Weighted cluster bounds for the Emery model on the Cu₂O₃ ladder

Spin-½ holes move on an infinite one-dimensional lattice with sites A, B, C, D and E in each cell. A and B are copper, and the rest oxygen. Each cell's bonds, with the far end's cell offset in brackets, are of two types:
  α (Cu–O): A–C, B–D, C–A(1), D–B(1)
  β (Cu–O): A–E, B–E
Coordination numbers are 3 for A and B, and 2 for C, D and E.

  H = −Σ_bonds t T_ij + Σ_sites [U d_i + ε n_i],

with T_ij = Σ_σ (c†_iσ c_jσ + h.c.), n_i = n_i↑ + n_i↓ and d_i = n_i↑ n_i↓. Here t = 1; U = 6, ε = 0 on A and B; U = 3, ε = 1 on C, D and E. There are n = 2/5 holes per site, or 2 per cell, and e is the ground-state energy per site. How well do clusters of 2 to 8 sites, and stars, bound e from below?

Bounds are rounded outwards (lower ones down, upper ones up), and levels are rounded down unless marked “about”. Unless stated otherwise, gaps and percentages come from the printed numbers.

Single bonds. Sharing each site's terms equally among its bonds writes H − μ Σ n_i, with μ = −2, as a sum of two-site operators h.
  α, 4 per cell (1 = A, 2 = C): h = −T_12 + 2 d_1 + 1.5 d_2 + (2/3) n_1 + 1.5 n_2. Its covalent and two ionic singlets form [[13/6, −√2, −√2], [−√2, 10/3, 0], [−√2, 0, 4.5]]. With N = 0 to 4 holes the lowest levels are 0, 0, 0.8250, 5 − (1/6)√37 ≥ 3.9862 and 47/6.
  β, 2 per cell (1 = A, 2 = E): the same h as α.
A cell has ⟨Σ n_i⟩ = 2, so e ≥ [4 × (0) + 2 × (0) − 2 × 2]/5 = −0.8000.

Stars. Give each site its own terms and half of each of its bonds. Its neighbours then enter through a single orbital 2, with hopping ½√(Σt²).
  A and B: Σt² = 3 × 1², so h = −√0.75 T_12 + 6 d_1, with lowest levels 0, −0.5√3 ≥ −0.8661, −1.3314, 3 − 0.5√39 ≥ −0.1225 and 6 for N = 0 to 4.
  C and D: Σt² = 2 × 1², so h = −√0.5 T_12 + 3 d_1 + n_1, with lowest levels 0, 0.5 − 0.5√3 ≥ −0.3661, −0.6697, 3 − 1.5√2 ≥ 0.8786 and 5 for N = 0 to 4.
  E: Σt² = 2 × 1², so h = −√0.5 T_12 + 3 d_1 + n_1, with lowest levels 0, 0.5 − 0.5√3 ≥ −0.3661, −0.6697, 3 − 1.5√2 ≥ 0.8786 and 5 for N = 0 to 4.
So e ≥ [2 × (−1.3314) + 2 × (−0.6697) − 0.6697]/5 ≥ −0.9344.

Upper bounds come from trial states. Uncorrelated sites, filled at random so as to minimize just the on-site terms, have energy 0. A Hartree–Fock state in a doubled cell (local spins up to 0.31, hardly any net spin) gives e ≤ −0.5267. Matrix-product states of bond dimension 16, 40 and 100 give e ≤ −0.5450, −0.5517 and −0.5533. A gap is the distance from a lower bound to −0.5533, relative to the energy 0.5533 gained over the uncorrelated sites.

Anderson's clusters. Averaging a ground state over the lattice's symmetries keeps its energy and gives equivalent terms equal means. The equivalent sites are A ~ B and C ~ D. So if a cluster operator h has the same total coefficient, for each type of term, as one cell of H − μ Σ n_i, then 5e − 2μ = ⟨h⟩, which is at least the lowest level λ of h over all sectors of particle number and Sᶻ. Each bound has its own best μ, and a cluster's means refer to a mixture of the lowest states of h with the right density. The table gives the lower bound on e when each total is shared equally, and when the shares are optimized. Sites are named by position, so B1 is site B of cell 1.
row | sites | shape | bonds | largest sector | equal weights | optimized | gap | seconds
(a) | A0 C0 E0 | path | 1α 1β | 9 | −0.7493 | −0.7493 | 35% | <0.1
(b) | A0 B0 C0 E0 | path | 1α 2β | 36 | −0.7922 | −0.7333 | 33% | <0.1
(c) | C0 A1 C1 E1 | star | 2α 1β | 36 | −0.6822 | −0.6822 | 23% | <0.1
(d) | A0 B0 C0 D0 E0 | path | 2α 2β | 100 | −0.7331 | −0.7331 | 32% | <0.1
(e) | C0 A1 B1 C1 E1 | tree | 2α 2β | 100 | −0.7601 | −0.6782 | 23% | <0.1
(f) | C0 D0 A1 B1 C1 E1 | tree | 3α 2β | 400 | −0.6766 | −0.6633 | 20% | 0.2
(g) | A0 C0 A1 B1 C1 E1 | tree | 3α 2β | 400 | −0.6951 | −0.6342 | 15% | 0.3
(h) | C0 D0 A1 B1 C1 D1 E1 | tree | 4α 2β | 1225 | −0.6427 | −0.6427 | 16% | 0.3
(i) | A0 C0 A1 B1 C1 E1 A2 | tree | 4α 2β | 1225 | −0.6358 | −0.6043 | 9.2% | 0.6
(j) | A0 B0 C0 D0 E0 A1 B1 E1 | 8-ring | 4α 4β | 4900 | −0.6174 | −0.6174 | 12% | 2
(k) | A0 C0 D0 A1 B1 C1 D1 E1 | tree | 5α 2β | 4900 | −0.6674 | −0.6254 | 13% | 8
With equal weights (b), (d), (e), (g) and (k) each lose to some smaller cluster. Optimized, (i) with 7 sites beats every equal-weight row.

Number the sites as listed, from 1. Row (b) has bonds α 13, β 14 24. Its optimized weights, at μ = −1.32, round to
  h = −4 T_13 − 1.26 T_14 − 0.74 T_24 + 9.63 d_1 + 2.37 d_2 + 6 d_3 + 3 d_4 + 4.64 n_3 + 2.32 n_4 + 2.35 n_1 + 0.29 n_2.
With 0, 1, 2, … holes the lowest levels are about 0.00, −1.020, −1.029, 0.37, 2.82, 6.74, 12.37, 24.74, 40.20. The proved minimum gives e ≥ [−1.0288 − 1.32 × 2]/5 ≥ −0.7338. A separate certificate, not shown, has less rounded coefficients, and its own minimum over all particle numbers gives −0.7333.

Row (f) has bonds α 13 24 35, β 36 46. Its optimized weights, at μ = −0.59, round to
  h = −3.41(T_13 + T_35)/2 − 0.59 T_24 − 1.26 T_36 − 0.74 T_46 + 10.14 d_3 + 1.86 d_4 + 5.39(d_1 + d_5)/2 + 0.61 d_2 + 3 d_6 + 2.74(n_1 + n_5)/2 + 0.44 n_2 + 1.59 n_6 + 0.97 n_3 + 0.21 n_4.
The levels are about 0.00, −1.57, −2.136, −2.137, −1.93, −0.67, 0.82, 2.90, 5.85, 9.60, 14.05, 20.85, 32.90. The proved minimum gives e ≥ [−2.1366 − 0.59 × 2]/5 ≥ −0.6634. A separate certificate with less rounded coefficients gives −0.6633.

Row (g) has bonds α 12 23 35, β 36 46. Its optimized weights, at μ = −0.71, round to
  h = −1.22 T_12 − 2.01 T_23 − 0.77 T_35 − 1.26 T_36 − 0.74 T_46 + 1.92 d_1 + 9.33 d_3 + 0.75 d_4 + 5.15 d_2 + 0.85 d_5 + 3 d_6 + 3.02 n_2 + 0.4 n_5 + 1.71 n_6 + 0.3 n_1 + 0.92 n_3 + 0.2 n_4.
The levels are about 0.00, −1.26, −1.753, −1.749, −1.39, −0.84, 0.24, 2.07, 4.29, 8.24, 13.30, 22.38, 34.10. The proved minimum gives e ≥ [−1.7531 − 0.71 × 2]/5 ≥ −0.6347. A separate certificate with less rounded coefficients gives −0.6342.

Row (i) has bonds α 12 23 35 57, β 36 46. In its certificate, at μ = −0.62, h is the sum over rows of the coefficient times the average of the operators.
operators | equal share | mean at equal shares (uncertified) | optimized coefficient, rounded
T_ij on α bonds, total −4:
  T_12, T_57 | 1/2 | 0.73 | −1.39
  T_23, T_35 | 1/2 | 0.73 | −2.61
T_ij on β bonds, total −2:
  T_36 | 1/2 | 0.78 | −1.31
  T_46 | 1/2 | 0.65 | −0.69
d_i on A and B, total 12:
  d_1, d_7 | 1/2 | 0.003 | 1.61
  d_3 | 1/4 | 0.05 | 9.59
  d_4 | 1/4 | 0.003 | 0.8
n_i on A and B, total 1.24:
  n_1, n_7 | 1/2 | 0.53 | 0.33
  n_3 | 1/4 | 0.68 | 0.74
  n_4 | 1/4 | 0.42 | 0.17
The terms that leave no choice add 6(d_2 + d_5)/2 + 3 d_6 + 3.24(n_2 + n_5)/2 + 1.62 n_6.
The levels are about 0.00, −1.27, −1.741, −1.783, −1.783, −1.41, −0.96, 0.04, 1.38, 3.88, 6.53, 10.97, 15.50, 22.08, 33.20. The proved minimum gives e ≥ [−1.7828 − 0.62 × 2]/5 ≥ −0.6046. A separate certificate with less rounded coefficients gives −0.6043. Equal weights let ⟨n_3⟩ exceed ⟨n_4⟩ by 0.26, and the optimum brings both to about 0.57.

Reweighting (i) gains 0.0315, or 38% of its gap at equal weights. By the unrounded bounds of separate runs, reweighting only d_i gives 62% of that gain, only n_i gives 23% and only T_ij gives 2%. Reweighting all but d_i gives 36%, all but n_i gives 87% and all but T_ij gives 63%.

The gap 0.0510 of (i) splits among the terms of H by the difference of their uncertified means:
term | coefficient per site | mean in the bound | in the best trial state | part of the gap
T_ij on α bonds | −0.8 | 0.687 | 0.637 | 0.040
T_ij on β bonds | −0.4 | 0.687 | 0.596 | 0.036
d_i on A and B | 2.4 | 0.013 | 0.010 | −0.007
d_i on C and D | 1.2 | 0.0088 | 0.0087 | −0.0001
d_i on E | 0.6 | 0.009 | 0.007 | −0.001
n_i on C and D | 0.4 | 0.288 | 0.266 | −0.009
n_i on E | 0.2 | 0.288 | 0.247 | −0.008

Result: −0.6043 ≤ e ≤ −0.5533, a gap of 9.2%. The lower bound comes from the separate certificate for row (i). The best mean-field energy found, −0.5267, is too high by 0.0266 to 0.0776.